A conformal image of the disc, of degree 7 and with twofold symmetry

The region is the image of |z| < 1 under f = z + z³/4 + 3z⁵/20 + 3z⁷/28. Bound the lowest eigenvalue λ of the continuum −∇² with a hard wall.

Bounds are rounded outwards (lower ones down, upper ones up). Gaps and percentages come from the printed bounds.

Here f′ = 1 + 3z²/4 + 3z⁴/4 + 3z⁶/4. As (1 − z²)f′ = 1 − z²/4 − 3z⁸/4 has a positive real part, f is close-to-convex and so one-to-one (Kaplan). Pulled back to the disc, with z = r exp(iθ), the problem is −∇²ψ = λ|f′|²ψ. The area is π(1 + 3/16 + 9/80 + 9/112) ≤ 1.38036π, so with j = 2.4048255…, Faber–Krahn gives λ ≥ j²/1.38036 ≥ 4.189. The trial state 1 − r² gives λ ≤ 1/(1/6 + 3/320 + 3/1120 + 1/896) ≤ 5.561. The torsion function solves −∇²w₁ = |f′|² term by term:

source | term of w₁ | ∫source×w₁/π
1 | (1 − r²)/4 | 0.143917
9r⁴/16 | (1 − r⁶)/64 | 0.014219
9r⁸/16 | 9(1 − r¹⁰)/1600 | 0.005851
9r¹²/16 | 9(1 − r¹⁴)/3136 | 0.003191
3r²/2 × cos 2θ | (r² − r⁴)/8 × cos 2θ | 0.011412
9r⁶/8 × cos 2θ | 3(r² − r⁸)/160 × cos 2θ | 0.003587
9r¹⁰/8 × cos 2θ | 9(r² − r¹²)/1120 × cos 2θ | 0.001977
3r⁴/2 × cos 4θ | 3(r⁴ − r⁶)/40 × cos 4θ | 0.002628
9r⁸/8 × cos 4θ | 3(r⁴ − r¹⁰)/224 × cos 4θ | 0.001076
3r⁶/2 × cos 6θ | 3(r⁶ − r⁸)/56 × cos 6θ | 0.000717

The last column adds up to m₁ ≤ 0.18858. The disc with the same torsional rigidity πm₁ has a lower level (Kohler-Jobin), so λ ≥ j²/√(8m₁) ≥ 4.7084. Iterate −∇²wₙ₊₁ = |f′|²wₙ exactly, with mₙ = ∫|f′|²wₙ/π and m₀ = area/π. Then wₙ has the energy m₂ₙ₋₁/m₂ₙ, an upper bound, and the variance m₂ₙ₋₂/m₂ₙ − (m₂ₙ₋₁/m₂ₙ)². From below, Payne–Rayner's (∫ψ)² ≥ (4π/λ)∫ψ² gives λ²ⁿ⁺¹ ≥ 4/m₂ₙ, and Temple can use λ₂ ≥ 8.37, twice Faber–Krahn's bound (Krahn–Szegő).

n | m₂ₙ₋₁ | m₂ₙ | variance | Payne–Rayner | Temple | upper | Temple's gap/upper | time so far
1 | 0.1885770 | 0.03453811 | 10.155 | 4.8743 | 1.970 | 5.460 | 64% | 3 ms
2 | 0.006558305 | 0.001255402 | 0.221 | 5.0194 | 5.153 | 5.2241 | 1.4% | 20 ms
3 | 0.0002408660 | 4.624774×10⁻⁵ | 0.02014 | 5.0731 | 5.2017 | 5.208169 | 0.12% | 60 ms

The best mixtures of the first two, three and four iterates put λ in [5.171, 5.213], [5.20533, 5.20621] and [5.206155, 5.206159]. Against the last upper bound, Faber–Krahn is 20% too low, and Kohler-Jobin 9.6%.